Certified bond orders and charges of a six-site cluster with 11 bonds in the Hubbard model

The six sites have one orbital each, and the 11 bonds are 1–2–3–4–5–6, 1–4, 1–5, 1–6, 2–4, 2–5 and 3–5. The Hamiltonian is H = −Σ tᵢⱼhᵢⱼ + U Σ nᵢ↑nᵢ↓, where hᵢⱼ = Σσ (c†ᵢσ cⱼσ + h.c.) hops along a bond. The hopping tᵢⱼ is 0.5 on 2–5 and 4–5, and 1 on the other bonds, with U = 6.

Consider the lowest state of this finite lattice model with six electrons and total spin S = Sᶻ = 0, or the equal mixture if there are several. We bound its expectation values of 12 local operators X, such as h₁₆, n₃, n₂↑n₂↓ and S₂·S₄. A bond's order is ⟨hᵢⱼ⟩/2.

Bounds are rounded outwards (lower ones down, upper ones up, after a tiny safety margin that can shift even round values). Ratios and percentages come from the printed numbers.

The one-electron levels are −3.445, −0.892, 0.131, 1, 1.303 and 1.902, so six free electrons close a shell below a gap of 0.869. Site by site, the frontier orbitals are (0.50, 0.28, −0.58, 0.28, −0.48, −0.14) at 0.131 and (0, 0.71, 0, −0.71, 0, 0) at 1. A Lanczos vector of spin 0 over 400 determinants shows that the lowest singlet has ⟨H⟩ ≤ −2.7775, against −2.2057 for the best determinant found, a correlation energy of 0.5718. So that singlet's ⟨X⟩ lies between the least and greatest values over all moments that obey its ceiling on ⟨H⟩, make ⟨A†B⟩ a positive semidefinite matrix, and have ⟨A†Z⟩ = 0 for Z = Σnᵢ − 6 and the total Sᶻ and S⁺. They are also invariant under spin rotations and the symmetry (2↔4). A and B run over 1, cᵢσ, nᵢ, nᵢ↑nᵢ↓, cᵢ↑cᵢ↓ and the spins Sᵢ and the families below, together with adjoints, spin-rotated images and i ↔ j.

level | added | moments | ⟨H⟩ ≥ | room under the ceiling | room/correlation energy | seconds for all X
1 | nᵢ↓cᵢ↑ on the 6 sites | 118 | −4.0995 | 1.3220 | 231% | 1.0
2 | Sᶻᵢcⱼ↑ + S⁻ᵢcⱼ↓ on the 11 bonds; Sᶻᵢcₖ↑ + S⁻ᵢcₖ↓ on the 4 pairs i, k two bonds apart | 400 | −3.0127 | 0.2352 | 41% | 5.1
3 | nᵢcⱼ↑ on the 11 bonds; Sᵢ×Sⱼ on the 11 bonds; c†c and cc on all 15 pairs (the D, Q and G conditions); S⁺ᵢcⱼ↓ on the 11 bonds | 766 | −2.9401 | 0.1626 | 28% | 23
4 | stationarity conditions, ⟨[H, A†B]⟩ = 0, true of any eigenstate, for A and B of the form cᵢ↑ or nᵢ↓cᵢ↑ | 776 | −2.9348 | 0.1573 | 28% | 17

Each end of each interval on ⟨X⟩ has its own verified certificate.

X | free electrons | level 1 | level 2 | level 3 | level 4 | symmetry-averaged trial state
h₁₂ | 0.945 | [−0.37, 1.28] | [0.15, 0.89] | [0.208, 0.846] | [0.277, 0.725] | 0.354
h₁₅ | 0.186 | [−0.82, 1.71] | [−0.11, 1.00] | [−0.058, 0.862] | [0.023, 0.766] | 0.157
h₁₆ | 1.046 | [−0.68, 1.84] | [0.05, 1.45] | [0.084, 1.367] | [0.130, 1.146] | 1.066
h₂₃ | 0.558 | [−0.33, 1.33] | [0.10, 0.92] | [0.144, 0.862] | [0.229, 0.750] | 0.280
h₂₅ | −0.116 | [−0.74, 0.99] | [−0.25, 0.36] | [−0.196, 0.299] | [−0.108, 0.211] | 0.039
h₁₆ − h₂₅ | 1.162 | [−1.12, 2.15] | [−0.08, 1.51] | [−0.016, 1.394] | [0.084, 1.173] | 1.027
n₂ | 0.743 | [0.75, 1.23] | [0.88, 1.11] | [0.903, 1.083] | [0.934, 1.046] | 0.963
n₃ | 1.315 | [0.56, 1.43] | [0.83, 1.19] | [0.867, 1.153] | [0.931, 1.079] | 1.040
n₂↑n₂↓ | 0.138 | [0.00, 0.24] | [0.014, 0.136] | [0.020, 0.120] | [0.040, 0.095] | 0.047
n₃↑n₃↓ | 0.432 | [−0.01, 0.44] | [0.00, 0.22] | [0.010, 0.183] | [0.035, 0.127] | 0.082
S₁·S₅ | −0.003 | [−0.75, 0.75] | [−0.50, 0.22] | [−0.392, 0.200] | [−0.379, 0.193] | 0.110
S₂·S₄ | −0.207 | [−0.75, 0.75] | [−0.69, 0.22] | [−0.659, 0.206] | [−0.632, 0.201] | −0.613

Level 2 proves that the interaction lowers ⟨n₂↑n₂↓⟩. Level 4 proves that ⟨h₁₆⟩ > ⟨h₂₅⟩. No level proves that the interaction lowers ⟨S₂·S₄⟩, as in the trial state. Subtracting level 4's intervals of h₁₆ and h₂₅ would give [−0.081, 1.254], 1.23 times as wide as bounding the difference itself. Stationarity narrows the intervals by 3% for S₁·S₅ up to 48% for n₃.

A worse trial state raises the ceiling. At level 3 the interval for h₂₅ then grows like this:

ceiling raised by | room | interval | width/√room
0 | 0.1626 | [−0.196, 0.299] | 1.2
0.2 | 0.3626 | [−0.319, 0.452] | 1.3
0.5 | 0.6626 | [−0.453, 0.641] | 1.3
2 | 2.1626 | [−0.880, 1.204] | 1.4

From the first row to the third, the width goes as the room to the power 0.56.